Barta bounds for the 3dπ level of CH⁶⁺ at R = 4

An electron in ℝ³ has H = −½Δ − 6/r_A − 1/r_B in atomic units, with A and B fixed 4 apart. With ξ = (r_A+r_B)/4 and η = (r_B−r_A)/4, 3dπ is ρe^(iφ)f(ξ)g(η), in cylindrical ρ and φ, where f has no node and g has one node. We enclose its energy E without any integral.

Bounds are rounded outwards (lower ones down, upper ones up). Gaps come from the printed bounds.

For E = −(1/8)p², 2r_Ar_B(H−E) acts on fg as the sum of
X = −(ξ²−1)∂² − 4ξ∂ + p²(ξ²−1) − 28ξ and Y = −(1−η²)∂² + 4η∂ + p²(1−η²) − 20η.
X's lowest eigenvalue α and Y's second β grow with p and cancel at 3dπ, so α + β ≥ 0 at some p proves E ≥ −(1/8)p². Barta's inequality, applied between the nodes, keeps them within the ranges of Xf/f and Yg/g for trial functions with the right numbers of nodes. These ratios have poles unless Xf and Yg vanish at the nodes.

From below, take p = 4.294, t = (ξ−1)/(ξ+1) in [0,1), and f = (ξ+1)^(1.2604) e^(−4.294ξ)h(t). Then Xf/f has the term (8.588×3.2604 − 28)ξ ≥ 0.0003152, and the rest is −13.3451 − 2.8490t − [t(1−t)²h″ + (2 − 16.6552t − 2.5208t²)h′]/h. Put h = exp(∫v dt) with v = 0.1661. That makes the rest
−13.6773 − 0.1102t + 0.4739t² − 0.0276t³,
whose turning and end values are −13.6773 at t = 0, −13.6838 at 0.12 and −13.3412 at 1. Adding the ξ term's 0.0003152, α ≥ −13.684.
Put g = (η−0.7774)exp(∫v dη) with v = ℓ + (η−0.7774)(0.5096 − 0.4971η), where ℓ ≈ 3.9297 has the least degree that makes Yg vanish at 0.7774. Then Yg/g = 18.4384 − 20η − 18.4384η² − (1−η²)(13.3822 + 5.3383η − 2.7102η² − 0.8908η³ + 0.2471η⁴) + 4η(3.5336 + 0.8960η − 0.4971η²) − (−9.0908 − 8.8537η − 1.0192η² + 0.9942η³), the last bracket coming from differentiating the factor (η−0.7774). That is
14.1470 − 2.3503η + 2.2574η² + 3.2465η³ − 2.9573η⁴ − 0.8908η⁵ + 0.2471η⁶,
whose turning and end values are 13.6887 at η = −1, 15.3693 at −0.58, 13.6898 at 0.37, 13.9358 at 0.81 and 13.6996 at 1. So β ≥ 13.688, α + β ≥ 0.004, and E ≥ −(1/8)(4.294)² ≥ −2.305. Here and below, coefficients are shown rounded, but each step and value uses the exact ones.

From above, take p = 4.27, and f = (ξ+1)^(1.278) e^(−4.27ξ)h(t). Then Xf/f has the term (8.54×3.278 − 28)ξ ≤ −0.00588, and the rest is −13.4701 − 2.9113t − [t(1−t)²h″ + (2 − 16.524t − 2.556t²)h′]/h. Put h = exp(∫v dt) with v = 0.153. That makes the rest
−13.7761 − 0.4065t + 0.4379t² − 0.0234t³,
whose turning and end values are −13.7761 at t = 0, −13.8730 at 0.48 and −13.7682 at 1. Adding the ξ term's −0.00588, α ≤ −13.774.
Put g = (η−0.777)exp(∫v dη) with v = ℓ + (η−0.777)(0.28 − 0.127η), where ℓ ≈ 3.9216 has the least degree that makes Yg vanish at 0.777. Then Yg/g = 18.2329 − 20η − 18.2329η² − (1−η²)(14.0983 + 2.5513η − 0.7974η² − 0.0962η³ + 0.0161η⁴) + 4η(3.7040 + 0.3787η − 0.127η²) − (−9.5341 − 8.0971η − 0.56η² + 0.254η³)
= 13.6687 + 0.3619η − 1.2625η² + 1.8854η³ − 0.8135η⁴ − 0.0962η⁵ + 0.0161η⁶,
whose turning and end values are 9.4577 at η = −1, 13.7648 at 0.93 and 13.7599 at 1. So β ≤ 13.765, α + β ≤ −0.009, and E ≤ −(1/8)(4.27)² ≤ −2.279.

At p = 4.294, α's floor −13.684 becomes −16.20 without the coefficient 0.1661. At p = 4.294, β's floor 13.688 becomes 7.04 with the node 0.7774 at 0.7274, 5.74 with the node 0.7774 at 0.8274, 10.06 without the coefficient 0.5096 and 10.15 without the coefficient −0.4971. Without (ξ+1)^(1.2604), Xf/f would fall like −10.824ξ and give no bound.

Tuning p, the nodes and the polynomials in the two exponents, of the listed degrees in t and η, gives these bounds on E. It starts from a fit to the finite-difference results below. The slack is how far the floors lie under α and β at the true p.
degrees | lower | upper | gap/(−E) | slack under α, β | time
0, 1 | −3.56 | −2.22 | 59% | 3, 5 | 40 ms
0, 2 | −2.61 | −2.25 | 16% | 3, 1 | 90 ms
1, 3 | −2.305 | −2.284 | 0.92% | 0.002, 0.2 | 90 ms
1, 4 | −2.2924 | −2.2852 | 0.31% | 0.002, 0.03 | 0.1 s
2, 5 | −2.29003 | −2.28938 | 0.028% | 0.0003, 0.005 | 0.1 s
3, 7 | −2.289527 | −2.289512 | 0.00066% | <10⁻⁶, 6×10⁻⁵ | 0.1 s
4, 9 | −2.2895231 | −2.2895169 | 0.00027% | <10⁻⁶, 2×10⁻⁵ | 0.3 s

Finite differences, uncertified, give E ≈ −2.28952 and α = −β ≈ −13.77, with g vanishing at η ≈ 0.777.